A stack of six layers of electrons and holes

Fermions with the Coulomb interaction fill parallel planes, each with density 1/(πr_s²) and a neutralizing background in that plane, with no tunnelling. In Hartree units, we bound the ground-state energy per particle, ε, for d = 2, 4 and 10.

Layer | Height z | Charge | r_s | Flavours | Principal masses
1 | 0 | −1 | 5 | 2 | 1, 4
2 | d | −1 | 3 | 4 | 0.5, 2
3 | 2d | −1 | 3 | 4 | 0.5, 4.5
4 | 3d | −1 | 6 | 4 | 0.5, 1
5 | 4d | 1 | 4 | 2 | 1, 4
6 | 6d | −1 | 5 | 1 | 2, 8

Bounds on ε are rounded outwards (lower ones down, upper ones up). Gaps and the trial's gain come from the printed numbers.

A layer with ν flavours has kinetic energy at least t = 1/(ν m r_s²), and its Fermi sea has the exchange energy −8/(3π√ν r_s), with m the masses' geometric mean and exchange reduced by the ellipse. From above, each layer is independently a sea, a polarized sea or a crystal (a polarized determinant of Gaussians on a triangular lattice). Let x be its share of the particles.

Layer | Share x | t | Exchange | Best state | Kinetic | Potential
1 | 144/1413 | 0.0100 | −0.117 | crystal | 0.0359 | −0.1887
2 | 400/1413 | 0.0278 | −0.137 | polarized | 0.1111 | −0.2747
3 | 400/1413 | 0.0185 | −0.131 | polarized | 0.0741 | −0.2630
4 | 100/1413 | 0.00982 | −0.0702 | polarized | 0.0393 | −0.1404
5 | 225/1413 | 0.0156 | −0.146 | crystal | 0.0495 | −0.2296
6 | 144/1413 | 0.0100 | −0.165 | crystal | 0.0250 | −0.1988
So Σxt = 0.0183 and ε ≤ −0.168.

From below (Onsager, Lieb–Narnhofer), smear each charge of layer i, and its background, over a ball of radius Rᵢ, and let zᵢⱼ be the layers' distances. By Newton's theorem that can only lower repulsion, and leaves attraction alone if Rᵢ + Rⱼ ≤ zᵢⱼ. The smeared energy is positive, once the self-energies 3x/(5R) are added. A sheet's potential is −2πn|z|, so unsmearing the backgrounds costs xᵢ⟨|zᵢⱼ + h − h′| − zᵢⱼ⟩/r_s,j² for each ordered pair of layers, h and h′ being heights in their balls. Within a layer that's 18xR/(35r_s²). For hollow shells 3/5 and 18/35 become 1/2 and 2/3.

d = 2 | 1 | 2 | 3 | 4 | 5 | 6
R | 3.19 | 2.52 | 2.59 | 0.83 | 1.17 | 2.83
R/r_s | 0.64 | 0.84 | 0.86 | 0.14 | 0.29 | 0.57
self-energy | 0.0192 | 0.0674 | 0.0656 | 0.0512 | 0.0817 | 0.0216
own background | 0.0067 | 0.0408 | 0.0419 | 0.0008 | 0.0060 | 0.0059
Opposite charges about touch for 4–5 (0.83 + 1.17 ≤ 2) and 5–6 (1.17 + 2.83 ≤ 4). The overlap 2–3 (2.52 + 2.59 > 2) costs 0.0101, 1–2 (3.19 + 2.52 > 2) costs 0.0056, 3–4 (2.59 + 0.83 > 2) costs 0.0005 and 1–3 (3.19 + 2.59 > 4) costs 0.0002. So ε ≥ 0.0183 − 0.3067 − 0.1021 − 0.0164, which certifies −0.407.

d = 4 | 1 | 2 | 3 | 4 | 5 | 6
R | 4.23 | 3.01 | 3.1 | 1.72 | 2.28 | 5.4
R/r_s | 0.85 | 1.0 | 1.0 | 0.29 | 0.57 | 1.1
self-energy | 0.0145 | 0.0564 | 0.0548 | 0.0247 | 0.0419 | 0.0113
own background | 0.0089 | 0.0487 | 0.0501 | 0.0017 | 0.0117 | 0.0113
Opposite charges about touch for 4–5 (1.72 + 2.28 ≤ 4). The overlap 1–2 (4.23 + 3.01 > 4) costs 0.0013 and 2–3 (3.01 + 3.1 > 4) costs 0.0009. The remaining overlap 3–4 costs less than 0.0001. So ε ≥ 0.0183 − 0.2036 − 0.1324 − 0.0023, which certifies −0.320.

d = 10 | 1 | 2 | 3 | 4 | 5 | 6
R | 5.4 | 3.2 | 3.2 | 5.8 | 4.2 | 5.4
R/r_s | 1.1 | 1.1 | 1.1 | 0.97 | 1.1 | 1.1
self-energy | 0.0113 | 0.0531 | 0.0531 | 0.0073 | 0.0227 | 0.0113
own background | 0.0113 | 0.0518 | 0.0518 | 0.0059 | 0.0215 | 0.0113
Opposite charges about touch for 4–5 (5.8 + 4.2 ≤ 10). No two layers' balls overlap. So ε ≥ 0.0183 − 0.1588 − 0.1536, which certifies −0.295.

ε ≥ | d = 2 | d = 4 | d = 10
equal shells | −0.537 (R = 1) | −0.343 (R = 2) | −0.315 (R = 3)
unequal shells | −0.397 | −0.323 | −0.307
unequal balls | −0.407 | −0.320 | −0.295
best gap/0.186, the trial's gain over Σxt | 123% | 82% | 68%